Which occupied and virtual blocks of T1 and T2 matter: 8 electrons in 7 orbitals of the formamidinium ion with its C–N3 bond stretched to 2.75 Å

The formamidinium ion (CH₅N₂⁺, SMILES NC=[NH2+], with its heavy atoms numbered from the left), with its C–N3 bond stretched from 1.30 to 2.75 Å. Bond lengths in Å: N1–C 1.30; C–H6 1.09. We keep 8 electrons in 7 localized RHF/cc-pVDZ orbitals, and freeze the other 16. Filled in the mean field: 1 = σ(C–H6), 2 = π(N1–C), 3 = σ(C–N3), 4 = p(N3). Empty: 5 = σ*(C–N3), 6 = π*(N1–C), 7 = σ*(C–H6).

H = Σ h_pq E_pq + ½ Σ (pq|rs)(E_pq E_rs − δ_qr E_ps), where E_pq = a_p†a_q + b_p†b_q, and a and b annihilate up and down electrons. Our bounds are for this finite model, defined by these rounded integrals, with h_pq = h_qp, (pq|rs) = (qp|rs) = (rs|pq) and all others zero. Repulsion integrals under 10 were replaced by their mean field. All energies are in millihartree.
h11 = −3352, h22 = −2838, h33 = −3082, h44 = −2594, h55 = −2857, h66 = −2851, h77 = −2419, h13 = −154, h15 = 8, h17 = −302, h24 = −4, h26 = 242, h35 = −140, h37 = −71, h46 = −17, h57 = −5
(11|11) = 693, (11|22) = 334, (11|33) = 364, (11|44) = 176, (11|55) = 284, (11|66) = 456, (11|77) = 635, (22|22) = 555, (22|33) = 293, (22|44) = 151, (22|55) = 235, (22|66) = 468, (22|77) = 326, (33|33) = 482, (33|44) = 322, (33|55) = 426, (33|66) = 400, (33|77) = 359, (44|44) = 671, (44|55) = 512, (44|66) = 175, (44|77) = 163, (55|55) = 548, (55|66) = 299, (55|77) = 273, (66|66) = 545, (66|77) = 442, (77|77) = 641
(13|13) = 25, (15|15) = 25, (16|16) = 33, (17|17) = 150, (23|23) = 10, (26|26) = 124, (34|34) = 10, (35|35) = 155, (36|36) = 40, (37|37) = 19, (45|45) = 27, (56|56) = 14, (57|57) = 12, (67|67) = 24
(11|13) = 66, (11|15) = −60, (11|17) = 11, (11|26) = −89, (11|35) = 102, (11|37) = 36, (22|15) = −30, (22|17) = 60, (22|26) = 87, (22|35) = 82, (22|57) = −23, (33|13) = 15, (33|15) = 10, (33|17) = 78, (33|26) = −75, (33|35) = 74, (44|13) = −35, (44|15) = 62, (44|17) = 16, (44|26) = −18, (44|35) = −159, (44|46) = 17, (55|13) = −20, (55|15) = 44, (55|17) = 51, (55|26) = −45, (55|35) = −78, (66|13) = 37, (66|15) = −33, (66|17) = 102, (66|26) = −41, (66|35) = 131, (66|37) = 18, (66|57) = −20, (77|13) = 56, (77|15) = −56, (77|17) = −19, (77|26) = −84, (77|35) = 110, (77|37) = 29
(12|16) = −16, (12|36) = −10, (12|67) = −12, (13|26) = −16, (13|35) = 31, (13|37) = 18, (15|35) = −37, (16|27) = −11, (16|36) = 22, (16|67) = 25, (17|26) = −30, (17|35) = 39, (17|37) = 10, (17|57) = −22, (23|36) = −19, (23|56) = −10, (26|35) = −34, (26|37) = −11, (27|67) = −11, (34|45) = −15, (35|57) = −11, (36|56) = 22, (36|67) = 18, (37|57) = 10

We want the energy E of the lowest singlet to within 7, using only some blocks of the three-index conditions. A block takes each factor from one class of the mean field's orbitals: occupied (o), {1,2,3,4}; virtual (v), {5,6,7}. The variational 2-RDM (two-electron reduced density matrix) lower bound, or bootstrap, is a semidefinite program. Its unknowns are the one- and two-body moments (expectation values), and it minimizes ⟨H⟩ under conditions that the true state meets. The moments that it finds, the minimizer, need not be those of any state. They can be taken real, and averaged over spin rotations and the changes of orbitals' signs that leave H unchanged. We start with the sum rules ⟨N⟩ = 8, ⟨E_pq N⟩ = 8⟨E_pq⟩ and ⟨S²⟩ = 0, and with ⟨O†O⟩ ≥ 0 for every O that removes two electrons (the P condition), adds two (Q) or moves one (G). At each step we try further conditions, shortlist them, and from that list keep the cheapest that meets the target, or else the cheapest that gains at least nine tenths as much as the best. A new block can be a matrix of its own, or share one with other blocks, which adds the entries between them. If it joins the last matrix that we kept, we count only the rise in cost.

For orbital 1, say, α1 = a1†a1, β1 = b1†b1, α1′ = 1 − α1, n1 = E11, m1 = 2 − n1, S1 is its spin, and z1 and d1 project on zero and double occupation. A configuration lists the number of electrons in each orbital. The upper bound comes from a truncated configuration-interaction (CI) trial state, here CISDT (up to three electrons moved from 2222000), at −14950.80. Its main configurations, with their weights rounded down, are 2222000 86.9%, 2202200 5.6%, 2022020 1.8%, 2212100 1.5%, 1212200 1.1%, 2220200 0.58%. We build several such states with the help of full CI, which is affordable here, and pick one with a small error. Full CI also guides the search, by showing how much is left to gain. Numbers are computed in floating point unless they are called proved. Proved bounds are rounded outwards. Unproved energies and gains can be off by 1 in their last digit, as we round them so that they add up. Working uses the printed numbers, an expectation value given without working uses the unrounded moments, and a 0 may be a small number rounded.

Step 1. P, Q and G give −14976.54, which leaves a gap of 25.74. We show a few of the moments, rounded, in units of 10⁻³. We mostly pick ones that differ a lot from the trial state's, or that a test below depends on.
moment | meaning | trial state | minimizer
m4 | holes in p(N3) | 12 | 161
n5 | electrons in σ*(C–N3) | 173 | 334
m2n6 | holes in π(N1–C) times electrons in π*(N1–C) | 88 | 148
m3m4 | holes in σ(C–N3) times holes in p(N3) | 0 | 127
m3n6 | holes in σ(C–N3) times electrons in π*(N1–C) | 12 | 143
m4n5 | holes in p(N3) times electrons in σ*(C–N3) | 24 | 277
E53 | an electron from σ(C–N3) to σ*(C–N3) | −127 | −111
Against the trial state, the minimizer changes the terms of H that move no electrons by +33.3. Among the others, it saves most on moving an electron from σ(C–N3) to σ*(C–N3) (−12.5), then a pair from σ(C–H6) to σ*(C–H6) (−8.9), then a pair from π(N1–C) to π*(N1–C) (−7.3).
With K = n5 + n6 + n7 electrons excited, ⟨K(K − 1)⟩/⟨K⟩ would be 1 for double excitations alone. It is 0.93 in the trial state and 1.56 in the minimizer, whose excitations come in larger bunches.

To find the numbered tests, we scan thousands of simple three-index inequalities at the minimizer, and pick a few that it breaks, favouring short ones with a large estimated gain.

Erdahl's T1 condition is ⟨O†O + OO†⟩ ≥ 0 for any sum O of products of three annihilators. The three-body terms cancel.
(1) This tests the amplitude for moving an electron from σ(C–N3) to σ*(C–N3) with the T1 operators u = a2a3b6, v = a2b3a6 and w = a2a5b6, writing (u,v) for ⟨u†v + vu†⟩.
(u,u) = ⟨α2α3β6 + α2′α3′β6′⟩ = ⟨½ n6 + ¼ m2m3 − ¼ m2n6 − ¼ m3n6 + ⅓ S2·S3 − ⅓ S2·S6 − ⅓ S3·S6⟩ = ½(134) + ¼(38) − ¼(148) − ¼(143) + ⅓(−3) − ⅓(−6) − ⅓(15) = −0.25, which is already impossible
(v,v) = ⟨α2β3α6 + α2′β3′α6′⟩ = ⟨½ n6 + ¼ m2m3 − ¼ m2n6 − ¼ m3n6 − ⅓ S2·S3 + ⅓ S2·S6 − ⅓ S3·S6⟩ = ½(134) + ¼(38) − ¼(148) − ¼(143) − ⅓(−3) + ⅓(−6) − ⅓(15) = −2.25, which is already impossible
(w,w) = ⟨α2α5β6 + α2′α5′β6′⟩ = ⟨½ m2 − ¼ m2n5 − ¼ m2n6 + ¼ n5n6 + ⅓ S2·S5 − ⅓ S2·S6 − ⅓ S5·S6⟩ = ½(78) − ¼(33) − ¼(148) + ¼(156) + ⅓(0) − ⅓(−6) − ⅓(−10) ≈ 38
(u,v) = ⟨−a3†b6†b3a6⟩ = ⟨⅔ S3·S6⟩ = ⅔(15) = 10
(u,w) = ⟨−a5†a3α2′ + a5†a3β6⟩ = ⟨−⅙ E53m2 + ⅓ E53n6 − ⅙ E52E23 + ⅙ E63E56⟩ = −⅙(−14) + ⅓(−24) − ⅙(1) + ⅙(−26) ≈ −10.2
(v,w) = ⟨−a5†b6†b3a6⟩ = ⟨−⅙ E53n6 − ⅓ E63E56⟩ = −⅙(−24) − ⅓(−26) ≈ 12.7
For O = 2u − 2v + w, (O,O) = 4(−0.25) + 4(−2.25) + 38 − 8(10) + 4(−10.2) − 4(12.7) ≈ −144, which is impossible. The trial state gives 13.7.

T2 is like T1, but for products of a creator followed by two annihilators.
(2) This tests the amplitude for moving a pair from σ(C–N3) to σ*(C–N3) with the T2 operators u = b3†a4a5, v = b5†a4a5 and w = b5†a3a4.
(u,u) = ⟨β3′α4α5 + β3α4′α5′⟩ = ⟨½ m4 − ¼ m3m4 + ¼ m3n5 − ¼ m4n5 + ⅓ S3·S4 + ⅓ S3·S5 + ⅓ S4·S5⟩ = ½(161) − ¼(127) + ¼(402) − ¼(277) + ⅓(−26) + ⅓(−14) + ⅓(−28) ≈ 57
(v,v) = ⟨α4α5β5′ + α4′α5′β5⟩ = ⟨½ n5 − d5 + ⅔ S4·S5⟩ = ½(334) − 132 + ⅔(−28) ≈ 16.3
(w,w) = ⟨α3α4β5′ + α3′α4′β5⟩ = ⟨1 − ½ m3 − ½ m4 − ½ n5 + ¼ m3m4 + ¼ m3n5 + ¼ m4n5 + ⅓ S3·S4 + ⅓ S3·S5 + ⅓ S4·S5⟩ = 1000 − ½(211) − ½(161) − ½(334) + ¼(127) + ¼(402) + ¼(277) + ⅓(−26) + ⅓(−14) + ⅓(−28) ≈ 826
(u,v) = ⟨b5†b3α4′ − b5†b3α5⟩ = ⟨−½ E53n5 + ⅓ E53m4 − ⅙ E54E43⟩ = −½(19) + ⅓(−37) − ⅙(58) = −31.5
(u,w) = ⟨a5†b5†b3a3⟩ = ⟨½ E53²⟩ = ½(−490) = −245
(v,w) = ⟨−a5†a3 + a5†a3α4′ + a5†a3β5⟩ = ⟨−½ E53 + ½ E53n5 + ⅙ E53m4 + ⅙ E54E43⟩ = −½(−111) + ½(19) + ⅙(−37) + ⅙(58) = 68.5
For O = 4u + 2v + w, (O,O) = 16(57) + 4(16.3) + 826 + 16(−31.5) + 8(−245) + 4(68.5) ≈ −387, which is impossible. The trial state gives 147.

A condition's cost is its number of Lagrange multipliers: one for an equation or inequality, and r(r + 1)/2 for each spin block with r rows, which makes 3724 for P, Q and G. Its least eigenvalue is that of its matrix at the current minimizer, in the moments' units, with a row for each distinct product of operators. Its gain is the rise in the bound when we add it and solve again.
condition | cost | least eigenvalue | gain
T1 on ooo | 220 | 792 | 0.00
T1 on oov | 1347 | −14 | 1.28
T1 on ovv | 744 | −9.7 | 1.34
T1 on vvv | 37 | 793 | 0.00
T2 on o†oo | 2380 | −7.3 | 0.78
T2 on o†ov | 5832 | −8.7 | 2.24
T2 on o†vv | 744 | 771 | 0.00
T2 on v†oo | 1347 | 780 | 0.00
T2 on v†ov | 3294 | −7.7 | 0.75
T2 on v†vv | 423 | −3.0 | 0.05
We keep T2 on o†ov, and the gap falls to 23.50.

Step 2.
moment | meaning | trial state | minimizer
m4 | holes in p(N3) | 12 | 168
n5 | electrons in σ*(C–N3) | 173 | 344
m3n6 | holes in σ(C–N3) times electrons in π*(N1–C) | 12 | 145
m4n5 | holes in p(N3) times electrons in σ*(C–N3) | 24 | 285
E53 | an electron from σ(C–N3) to σ*(C–N3) | −127 | −119
⟨K(K − 1)⟩/⟨K⟩ is 1.59, against 0.93 in the trial state.

(3) This tests the amplitude for moving an electron from σ(C–N3) to σ*(C–N3) with the T1 operators u = a2a3b6, v = a2b3a6 and w = a2b5a6.
(u,u) = ⟨α2α3β6 + α2′α3′β6′⟩ = ⟨½ n6 + ¼ m2m3 − ¼ m2n6 − ¼ m3n6 + ⅓ S2·S3 − ⅓ S2·S6 − ⅓ S3·S6⟩ = 4
(v,v) = ⟨α2β3α6 + α2′β3′α6′⟩ = ⟨½ n6 + ¼ m2m3 − ¼ m2n6 − ¼ m3n6 − ⅓ S2·S3 + ⅓ S2·S6 − ⅓ S3·S6⟩ = 0
(w,w) = ⟨α2β5α6 + α2′β5′α6′⟩ = ⟨½ m2 − ¼ m2n5 − ¼ m2n6 + ¼ n5n6 − ⅓ S2·S5 + ⅓ S2·S6 − ⅓ S5·S6⟩ = 35
(u,v) = ⟨−a3†b6†b3a6⟩ = ⟨⅔ S3·S6⟩ = 8
(u,w) = ⟨−a6†b5†b6a3⟩ = ⟨−⅙ E53n6 − ⅓ E63E56⟩ = 14
(v,w) = ⟨−b5†b3α2′ + b5†b3α6⟩ = ⟨−⅓ E53m2 + ⅓ E53n6 + ⅙ E52E23 + ⅙ E63E56⟩ = −9
For O = 3u − 3v − 2w, (O,O) = 9(4) + 9(0) + 4(35) − 18(8) − 12(14) + 12(−9) = −244, which is impossible. The trial state gives 28.

(4) This tests the amplitude for moving a pair from σ(C–N3) to σ*(C–N3) with the T2 operators u = b3†a4a5, v = b6†a4a6 and w = b5†a3a4.
(u,u) = ⟨β3′α4α5 + β3α4′α5′⟩ = ⟨½ m4 − ¼ m3m4 + ¼ m3n5 − ¼ m4n5 + ⅓ S3·S4 + ⅓ S3·S5 + ⅓ S4·S5⟩ = 58
(v,v) = ⟨α4α6β6′ + α4′α6′β6⟩ = ⟨½ n6 − d6 + ⅔ S4·S6⟩ = 7
(w,w) = ⟨α3α4β5′ + α3′α4′β5⟩ = ⟨1 − ½ m3 − ½ m4 − ½ n5 + ¼ m3m4 + ¼ m3n5 + ¼ m4n5 + ⅓ S3·S4 + ⅓ S3·S5 + ⅓ S4·S5⟩ = 818
(u,v) = ⟨−a5†b6†b3a6⟩ = ⟨−⅙ E53n6 − ⅓ E63E56⟩ = 14
(u,w) = ⟨a5†b5†b3a3⟩ = ⟨½ E53²⟩ = −244
(v,w) = ⟨a6†b5†b6a3⟩ = ⟨⅙ E53n6 + ⅓ E63E56⟩ = −14
For O = 4u − 2v + w, (O,O) = 16(58) + 4(7) + 818 − 16(14) + 8(−244) − 4(−14) = −346, which is impossible. The trial state gives 136.

From here on we list a block on its own only if its least eigenvalue is negative, and among the six lowest for single blocks. We try only a few shared matrices: up to five that add a block to the last matrix that we kept and, from step 3, up to two that pair new blocks of the other type, T1 or T2. Where there are more to choose from, we compare their least eigenvalues, and favour low ones. We solve with 14 conditions, and list 10.
condition | cost | least eigenvalue | gain
T1 on oov | 1347 | −8.3 | 0.69
T1 on ovv | 744 | −4.0 | 0.32
T2 on o†oo | 2380 | −0.66 | 0.01
T2 on v†ov | 3294 | −5.7 | 0.41
T2 on v†vv | 423 | −0.57 | 0.01
T2 on o†ov and o†oo in one matrix | 9676 | −13 | 2.11
T2 on o†ov and o†vv in one matrix | 4776 | −3.4 | 0.38
T2 on o†ov and v†oo in one matrix | 6819 | −23 | 2.83
T2 on o†ov and v†ov in one matrix | 11934 | −15 | 4.15
T2 on o†ov and v†vv in one matrix | 3447 | −3.2 | 0.75
The last addition has cut the gain of T2 on o†oo from 0.78 to 0.01. We keep T2 on o†ov and v†ov in one matrix, and the gap falls to 19.35.

Step 3.
moment | meaning | trial state | minimizer
m4 | holes in p(N3) | 12 | 116
n5 | electrons in σ*(C–N3) | 173 | 292
m3n7 | holes in σ(C–N3) times electrons in σ*(C–H6) | 2 | 35
m4n5 | holes in p(N3) times electrons in σ*(C–N3) | 24 | 201
E53 | an electron from σ(C–N3) to σ*(C–N3) | −127 | −111
⟨K(K − 1)⟩/⟨K⟩ is 1.56, against 0.93 in the trial state.

(5) This tests the amplitude for moving a pair from σ(C–N3) to σ*(C–N3) with the T2 operators u = b3†a4a5, v = b5†a3a4 and w = b5†a1a4.
(u,u) = ⟨β3′α4α5 + β3α4′α5′⟩ = ⟨½ m4 − ¼ m3m4 + ¼ m3n5 − ¼ m4n5 + ⅓ S3·S4 + ⅓ S3·S5 + ⅓ S4·S5⟩ = 63
(v,v) = ⟨α3α4β5′ + α3′α4′β5⟩ = ⟨1 − ½ m3 − ½ m4 − ½ n5 + ¼ m3m4 + ¼ m3n5 + ¼ m4n5 + ⅓ S3·S4 + ⅓ S3·S5 + ⅓ S4·S5⟩ = 845
(w,w) = ⟨α1α4β5′ + α1′α4′β5⟩ = ⟨1 − ½ m1 − ½ m4 − ½ n5 + ¼ m1m4 + ¼ m1n5 + ¼ m4n5 + ⅓ S1·S4 + ⅓ S1·S5 + ⅓ S4·S5⟩ = 842
(u,v) = ⟨a5†b5†b3a3⟩ = ⟨½ E53²⟩ = −247
(u,w) = ⟨a5†b5†b3a1⟩ = ⟨½ E51E53⟩ = 81
(v,w) = ⟨a3†a1 − a3†a1α4′ − a3†a1β5⟩ = ⟨½ E31 − ⅙ E31m4 − ⅓ E31n5 − ⅙ E34E41 − ⅙ E51E35⟩ = −2
For O = 10u + 3v − w, (O,O) = 100(63) + 9(845) + 842 + 60(−247) − 20(81) − 6(−2) = −1681, which is impossible. The trial state gives 535.

(6) This tests the amplitude for moving a pair from σ(C–N3) to σ*(C–N3) with the T1 operators u = b1a3a7, v = a3b3a7 and w = a5b5a7.
(u,u) = ⟨β1α3α7 + β1′α3′α7′⟩ = ⟨½ n7 + ¼ m1m3 − ¼ m1n7 − ¼ m3n7 − ⅓ S1·S3 − ⅓ S1·S7 + ⅓ S3·S7⟩ = ½(22) + ¼(47) − ¼(41) − ¼(35) − ⅓(−10) − ⅓(−1) + ⅓(0) ≈ 7.4
(v,v) = ⟨α3β3α7 + α3′β3′α7′⟩ = ⟨½ n7 + z3 − ½ m3n7⟩ = ½(22) + 78 − ½(35) = 71.5
(w,w) = ⟨α5β5α7 + α5′β5′α7′⟩ = ⟨1 − n5 − ½ n7 + d5 + ½ n5n7⟩ = 1000 − 292 − ½(22) + 117 + ½(28) = 828
(u,v) = ⟨b3†b1α3′ − b3†b1α7⟩ = ⟨½ m3E31 − ⅓ E31n7 − ⅙ E71E37⟩ = ½(42) − ⅓(1) − ⅙(1) = 20.5
(u,w) = ⟨−a5†b5†b1a3⟩ = ⟨−½ E51E53⟩ = −½(161) = −80.5
(v,w) = ⟨a5†b5†b3a3⟩ = ⟨½ E53²⟩ = ½(−494) = −247
For O = 5u + 5v + 2w, (O,O) = 25(7.4) + 25(71.5) + 4(828) + 50(20.5) + 20(−80.5) + 20(−247) = −240.5, which is impossible. The trial state gives 365.

We solve with 14 conditions, and list 9.
condition | cost | least eigenvalue | gain
T1 on oov | 1347 | −1.9 | 0.25
T1 on ovv | 744 | −0.60 | 0.01
T2 on o†oo | 2380 | −0.10 | 0.00
T2 on o†ov, v†ov and o†oo in one matrix | 15148 | −11 | 2.54
T2 on o†ov, v†ov and o†vv in one matrix | 7800 | −7.4 | 1.66
T2 on o†ov, v†ov and v†oo in one matrix | 10923 | −22 | 4.86
T2 on o†ov, v†ov and v†vv in one matrix | 5715 | −3.5 | 0.74
T1 on ooo and ovv in one matrix | 1732 | −13 | 0.99
T1 on oov and ovv in one matrix | 4035 | −12 | 1.81
We keep T2 on o†ov, v†ov and v†oo in one matrix, and the gap falls to 14.49.

Step 4. The unit is now 10⁻⁴.
moment | meaning | trial state | minimizer
m4 | holes in p(N3) | 120 | 1656
m2n6 | holes in π(N1–C) times electrons in π*(N1–C) | 882 | 1411
S4·S6 | spin correlation of p(N3) and π*(N1–C) | 0 | −555
E53 | an electron from σ(C–N3) to σ*(C–N3) | −1275 | −1501
E63² | a pair from σ(C–N3) to π*(N1–C) | −522 | −670
Against the trial state, the minimizer changes the terms of H that move no electrons by +38.9. Among the others, it saves most on moving an electron from σ(C–N3) to σ*(C–N3) (−23.7).
⟨K(K − 1)⟩/⟨K⟩ is 1.41, against 0.93 in the trial state.

(7) This tests the amplitude for moving a pair from σ(C–N3) to π*(N1–C) with the T1 operators u = a2a6b6 and v = a2a3b3.
(u,u) = ⟨α2α6β6 + α2′α6′β6′⟩ = ⟨½ m2 + d6 − ½ m2n6⟩ = ½(765) + 281 − ½(1411) = −42, which is already impossible
(v,v) = ⟨α2α3β3 + α2′α3′β3′⟩ = ⟨1 − ½ m2 − m3 + z3 + ½ m2m3⟩ = 10000 − ½(765) − 2069 + 661 + ½(372) = 8395.5
(u,v) = ⟨a6†b6†b3a3⟩ = ⟨½ E63²⟩ = ½(−670) = −335
For O = 20u + v, (O,O) = 400(−42) + 8395.5 + 40(−335) = −21804.5, which is impossible. The trial state gives 5712.

We solve with 12 conditions, and list 7.
condition | cost | least eigenvalue | gain
T1 on oov | 1347 | −10 | 0.16
T1 on ovv | 744 | −46 | 0.43
T2 on o†ov, v†ov, v†oo and o†oo in one matrix | 18652 | −137 | 3.64
T2 on o†ov, v†ov, v†oo and o†vv in one matrix | 9744 | −40 | 1.29
T2 on o†ov, v†ov, v†oo and v†vv in one matrix | 7173 | −64 | 2.22
T1 on ooo and ovv in one matrix | 1732 | −80 | 1.18
T1 on oov and ovv in one matrix | 4035 | −54 | 1.67
The last addition has raised the gain of T1 on ovv from 0.01 to 0.43. We keep T2 on o†ov, v†ov, v†oo and o†oo in one matrix, and the gap falls to 10.85.

Step 5.
moment | meaning | trial state | minimizer
m4 | holes in p(N3) | 120 | 1195
m2n6 | holes in π(N1–C) times electrons in π*(N1–C) | 882 | 1224
S4·S6 | spin correlation of p(N3) and π*(N1–C) | 0 | −441
E53 | an electron from σ(C–N3) to σ*(C–N3) | −1275 | −1457
E63² | a pair from σ(C–N3) to π*(N1–C) | −522 | −806
⟨K(K − 1)⟩/⟨K⟩ is 1.12, against 0.93 in the trial state.

(8) This tests the amplitude for moving a pair from σ(C–N3) to π*(N1–C) with the T1 operators u = a2a6b6, v = a2b3a5 and w = a2a3b3.
(u,u) = ⟨α2α6β6 + α2′α6′β6′⟩ = ⟨½ m2 + d6 − ½ m2n6⟩ = −5, which is already impossible
(v,v) = ⟨α2β3α5 + α2′β3′α5′⟩ = ⟨½ n5 + ¼ m2m3 − ¼ m2n5 − ¼ m3n5 − ⅓ S2·S3 + ⅓ S2·S5 − ⅓ S3·S5⟩ = 617
(w,w) = ⟨α2α3β3 + α2′α3′β3′⟩ = ⟨1 − ½ m2 − m3 + z3 + ½ m2m3⟩ = 8415
(u,v) = ⟨−a6†b6†b3a5⟩ = ⟨−½ E63E65⟩ = 14
(u,w) = ⟨a6†b6†b3a3⟩ = ⟨½ E63²⟩ = −403
(v,w) = ⟨−a5†a3 + a5†a3α2′ + a5†a3β3′⟩ = ⟨−½ E53 + ½ E53m3 + ⅙ E53m2 + ⅙ E52E23⟩ = 932
For O = 16u − 2v + w, (O,O) = 256(−5) + 4(617) + 8415 − 64(14) + 32(−403) − 4(932) = −7917, which is impossible. The trial state gives 3661.

We solve with 10 conditions, and list 6.
condition | cost | least eigenvalue | gain
T1 on oov | 1347 | −2.0 | 0.01
T1 on ovv | 744 | −19 | 0.14
T2 on o†ov, v†ov, v†oo, o†oo and o†vv in one matrix | 12336 | −82 | 2.16
T2 on o†ov, v†ov, v†oo, o†oo and v†vv in one matrix | 9117 | −51 | 2.97
T1 on ooo and ovv in one matrix | 1732 | −42 | 0.46
T1 on oov and ovv in one matrix | 4035 | −27 | 0.57
We keep T2 on o†ov, v†ov, v†oo, o†oo and v†vv in one matrix, and the gap falls to 7.88.

Step 6.
moment | meaning | trial state | minimizer
m4 | holes in p(N3) | 120 | 715
n5 | electrons in σ*(C–N3) | 1735 | 2498
m1n6 | holes in σ(C–H6) times electrons in π*(N1–C) | 38 | 134
E31 | an electron from σ(C–H6) to σ(C–N3) | 424 | 537
E53 | an electron from σ(C–N3) to σ*(C–N3) | −1275 | −1399

(9) This tests the amplitude for moving an electron from σ(C–H6) to σ(C–N3) with the T1 operators u = a1a6a7, v = a3a6a7 and w = a2a5a7.
(u,u) = ⟨α1α6α7 + α1′α6′α7′⟩ = ⟨½ m1 − ¼ m1n6 − ¼ m1n7 + ¼ n6n7 + ⅓ S1·S6 + ⅓ S1·S7 + ⅓ S6·S7⟩ = 79
(v,v) = ⟨α3α6α7 + α3′α6′α7′⟩ = ⟨½ m3 − ¼ m3n6 − ¼ m3n7 + ¼ n6n7 + ⅓ S3·S6 + ⅓ S3·S7 + ⅓ S6·S7⟩ = 849
(w,w) = ⟨α2α5α7 + α2′α5′α7′⟩ = ⟨½ m2 − ¼ m2n5 − ¼ m2n7 + ¼ n5n7 + ⅓ S2·S5 + ⅓ S2·S7 + ⅓ S5·S7⟩ = 278
(u,v) = ⟨−a3†a1 + a3†a1α6 + a3†a1α7⟩ = ⟨−½ E31 + ⅙ E31n6 + ⅙ E31n7 − ⅙ E61E36 − ⅙ E71E37⟩ = −270
(u,w) = ⟨a1†a6†a5a2⟩ = ⟨⅙ E12E65 − ⅙ E62E15⟩ = −26
(v,w) = ⟨a3†a6†a5a2⟩ = ⟨⅙ E32E65 − ⅙ E62E35⟩ = 147
For O = 12u + 4v − w, (O,O) = 144(79) + 16(849) + 278 + 96(−270) − 24(−26) − 8(147) = −1234, which is impossible. The trial state gives 419.

We solve with 8 conditions, and list 4.
condition | cost | least eigenvalue | gain
T1 on ovv | 744 | −7.2 | 0.08
T2 on o†ov, v†ov, v†oo, o†oo, v†vv and o†vv in one matrix | 13416 | −12 | 1.25
T1 on ooo and ovv in one matrix | 1732 | −12 | 0.19
T1 on oov and ovv in one matrix | 4035 | −9.2 | 0.14
We keep T2 on o†ov, v†ov, v†oo, o†oo, v†vv and o†vv in one matrix, and the gap falls to 6.63.

T2′ extends T2 by letting each of its two squares add its own single annihilators, on any of the same orbitals, to O.
These six additions cost 69874, and meet the target. For comparison, P, Q and G would leave 13.97 with all of T1 at a cost of 6958, or 6.63 with all of T2′ at a cost of 74781.

For the conditions that we kept, the Lagrange multipliers write H as a constant plus terms with nonnegative expectation values (a sum-of-squares certificate, too long to print). Rounding them and the trial state, checking in exact arithmetic and rounding the result outwards proves −14957.44 ≤ E ≤ −14950.80.
Evaluating the certificate in the trial state shows where the remaining gap is, rounded so as to add up: 0.37 in P, 1.23 in Q, 1.14 in G and 3.89 in T2 on o†ov, v†ov, v†oo, o†oo, v†vv and o†vv in one matrix. Full CI gives −14956.50, so 5.70 of the gap is the trial state's own error.